Weighted clusters for the spin-1/2 J–Q model on a bond-depleted face-centred cubic lattice, J = (1, 1, 1, 1), Q = 0.5

Spins 1/2 sit on an infinite face-centred cubic lattice with 1/3 of its bonds removed. Its 3D cell has two sites (A1, A2), and A2(1,1,0) is A2 shifted by (1,1,0) cells. Each cell's eight bonds form four symmetry classes:
class 1, J₁ = 1: A1–A2, A1–A2(1,1,0) (making chains)
class 2, J₂ = 1: A1–A2(1,0,−1), A1–A2(0,1,−1) (making chains)
class 3, J₃ = 1: A1–A2(1,0,0), A1–A2(0,1,0) (making chains)
class 4, J₄ = 1: A1–A1(0,1,0), A2–A2(0,1,0) (making chains)
H = Σ J Sᵢ·Sⱼ − Q Σ R counts each bond once, with Q = 0.5 and ħ = 1. Each cell has a term R on the rings A1–A1(0,1,0)–A2(0,2,−1)–A2(0,1,−1) and A1–A1(0,1,0)–A2(1,1,−1)–A2(1,0,−1). On a ring 1–2–3–4, R = Π₁₂Π₃₄ + Π₁₄Π₂₃, with the singlet projector Πᵢⱼ = 1/4 − Sᵢ·Sⱼ. Bound the ground-state energy per site, e.

Bounds are rounded outwards (lower ones down, upper ones up). Unless stated otherwise, gaps and percentages come from the printed numbers.

Let c₁, c₂, c₃, c₄ be the means of ⟨S·S⟩ over each class and r that of ⟨R⟩ over the rings. Then e = c₁ + c₂ + c₃ + c₄ − 0.5 r. One bond has S·S = −3/4, 1/4 at total spin 0, 1, with levels −0.75, 0.25. R lies between 0 and 3/2. Term by term, e ≥ −5 × 0.75 = −3.7500.

Any state bounds e from above. These repeat a unit along the given cell vectors, perhaps with commuting or disjoint gates on top, so that interval arithmetic can evaluate them on the infinite lattice.
optimized unit | repeated by | e ≤
four unentangled spins | (1,1,0) (1,−1,0) (0,0,1) | −0.75 + 10⁻⁶
one 8-site cluster | (1,1,0) (1,−1,1) (1,−1,−1) | −0.9189
one 8-site cluster joined by two 4-site gates | (1,0,1) (1,0,−1) (0,2,0) | −0.9940

For Anderson's cluster bound, spread one cell's total couplings, 2 for c₁, 2 for c₂, 2 for c₃, 2 for c₄ and −1 for r, over the matching terms in a cluster, to make an operator W. Averaged over its symmetry copies, ⟨W⟩ = 2e in the ground state, so e ≥ λ/2 for its lowest eigenvalue λ. The weights can be tuned, and other terms added with weights that cancel over equivalent places, since neither changes that average. These are four of 34 clusters tried with tuned weights, each the best trade-off of bound and simplicity in its size range, except IV, picked as a weaker contrast:
I, A1 with four of its eight neighbours and three further sites: A1, A2(1,0,−1), A2(0,1,−1), A1(0,0,−1), A1(0,1,0), A1(0,−1,0), A2(0,0,−1), A2(1,1,−1)
II, A1 with six of its eight neighbours and three further sites: A1, A2(1,0,0), A2(0,1,0), A1(0,0,1), A1(0,1,0), A1(0,−1,0), A2, A2(1,1,0), A1(0,1,1), A1(0,−1,1)
III, A1 with its eight neighbours and four further sites: A1, A1(0,1,0), A1(0,−1,0), A2, A2(1,1,0), A2(1,0,0), A2(0,1,0), A2(1,0,−1), A2(0,1,−1), A1(1,0,0), A1(−1,0,0), A2(0,0,−1), A2(1,1,−1)
IV, a square with eight of its 20 neighbours and one further site: A1, A2(1,0,0), A1(0,0,1), A2(0,1,0), A2(1,0,−1), A2(0,1,−1), A1(0,0,−1), A2, A2(1,1,0), A1(0,1,0), A1(0,−1,0), A1(0,1,1), A1(0,−1,1)

The table has certified lower bounds on e, with the number of free weights in brackets. The gap is from a row's best bound to the best trial state's energy, relative to 0.9315, that state's depth below the infinite-temperature energy −0.0625.
cluster | sites | bonds by class | equal weights | tuned weights | added pair terms | added four-site terms | gap | seconds
I | 8 | 2+4+2+4 | −1.7274 | −1.5301 (2) | −1.5296 (3) | none free | 57% | 0.2
II | 10 | 4+4+4+6 | −1.5361 | −1.4360 (5) | −1.4328 (9) | −1.4266 (27) | 46% | 0.6
III | 13 | 6+6+6+6 | −1.4911 | −1.2767 (8) | −1.2432 (19) | not run | 27% | 3
IV | 13 | 4+6+6+6 | −1.6599 | −1.3105 (7) | −1.2710 (18) | not run | 30% | 3
On III, tuned weights close 43% of the gap from −1.4911 and added pair terms 6.7%.

Number the sites of III from 1 to 13. Each row's terms share its weight evenly.
for | terms | equal weight | mean in a ground state of that W | tuned weight
c₁ | 1–4, 1–5 | 2/3 | 0.039 | 1.39
c₁ | 2–7, 3–6 | 2/3 | −0.270 | 0.49
c₁ | 6–10, 7–11 | 2/3 | −0.011 | 0.12
c₂ | 1–8, 1–9 | 2/3 | −0.365 | 2.38
c₂ | 2–13, 3–12 | 2/3 | −0.427 | −0.55
c₂ | 10–13, 11–12 | 2/3 | −0.270 | 0.17
c₃ | 1–6, 1–7 | 2/3 | 0.060 | 1.46
c₃ | 2–5, 3–4 | 2/3 | −0.231 | 0.49
c₃ | 4–11, 5–10 | 2/3 | −0.400 | 0.05
c₄ | 1–2, 1–3 | 2/3 | −0.289 | 2.15
c₄ | 4–7, 5–6 | 2/3 | −0.305 | 0.27
c₄ | 8–13, 9–12 | 2/3 | −0.459 | −0.42
r | 1–2–13–8, 3–1–9–12 | −1 | 1.029 | −1
Equal weights let c₃ be −0.400 on 4–11 but 0.060 on the equivalent 1–6. Tuning gives these two terms the weights 0.025 and 0.73, and both means become −0.094 in a mixture of the tuned W's lowest states. For total Sᶻ = 1/2, 3/2, 5/2, 7/2, 9/2, W's lowest levels are −2.5543, −2.5543, −2.5511, −2.5152, −2.3581, and no other sector goes below the least of them. With these rounded weights, interval Cholesky factorization proves W ≥ −2.5543, so e ≥ −1.2772. The table's −1.2767 comes from a separate certificate, with the weights tuned to seven decimals.

That optimum still tells apart operators that the lattice makes equivalent. Added terms equalize the sets (a), (b) and (c) in turn, each the best of up to four tried, using six of the eleven further free weights.
set | added terms | mean just before its turn | weight
(a) | S·S on 2–10, 3–11 | 0.122 | −0.07
(a) | S·S on 6–7 | −0.026 | −0.1
(a) | S·S on 8–9 | 0.221 | 0.17
(b) | S·S on 1–12, 1–13 | 0.128 | −0.34
(b) | S·S on 2–9, 3–8 | 0.156 | 0.58
(b) | S·S on 8–10, 9–11 | 0.101 | −0.24
(c) | S·S on 1–10, 1–11 | −0.060 | −0.07
(c) | S·S on 4–6, 5–7 | 0.010 | 0.14
(c) | S·S on 8–12, 9–13 | −0.063 | −0.07
The 13 earlier weights are now 1.4, 0.49, 0.11, 2.72, −0.74, 0.02, 1.47, 0.46, 0.07, 2.4, 0.23, −0.63, −1. With this rounding, W ≥ −2.4935, so e ≥ −1.2468, a gain of 0.0304. With unrounded weights, the three steps bring 74.4%, 16.1% and 9.5% of the gain. The table's −1.2432 comes from a separate certificate, with all 19 free weights tuned to seven decimals.

The best lower bound is the table's entry for III with added pair terms, whose certificate isn't printed. So −1.2432 ≤ e ≤ −0.9940, which is 0.2440 to 0.4932 below the unentangled state's −0.75. Diagonalizing 20 sites with periods (2,−1,0) (1,2,0) (0,0,2) gives an uncertified −1.1270.
uncertified mean | optimum of cluster III | best trial state | difference × coefficient in e
c₁ | −0.0727 | −0.1699 | −0.0972
c₂ | −0.3664 | −0.3053 | 0.0611
c₃ | −0.0814 | 0.1498 | 0.2312
c₄ | −0.2878 | −0.3155 | −0.0277
r | 0.8695 | 0.7064 | 0.0816
The last column adds up to 0.2490, which differs from cluster III's gap of 0.2492 owing to rounding.

Retuning cluster III, without added terms, at other values of Q gives these bounds, beside some of its uncertified means:
Q | e ≥ | r
−0.1 | −0.8311 | 0.54
0.1 | −0.9576 | 0.71
0.3 | −1.1103 | 0.81
0.7 | −1.4501 | 0.88
0.9 | −1.6275 | 0.89
1.3 | −1.9892 | 0.91
Used as a trial state at another Q, the original ground state has energy e + (−r)(Q − 0.5), which can't be below that row's bound. Since e ≤ −0.9940, Q = 1.3 gives r ≤ (−1.9892 + 0.9940)/(−0.8) ≤ 1.244 and Q = −0.1 gives r ≥ (−0.8311 + 0.9940)/0.6 ≥ 0.271.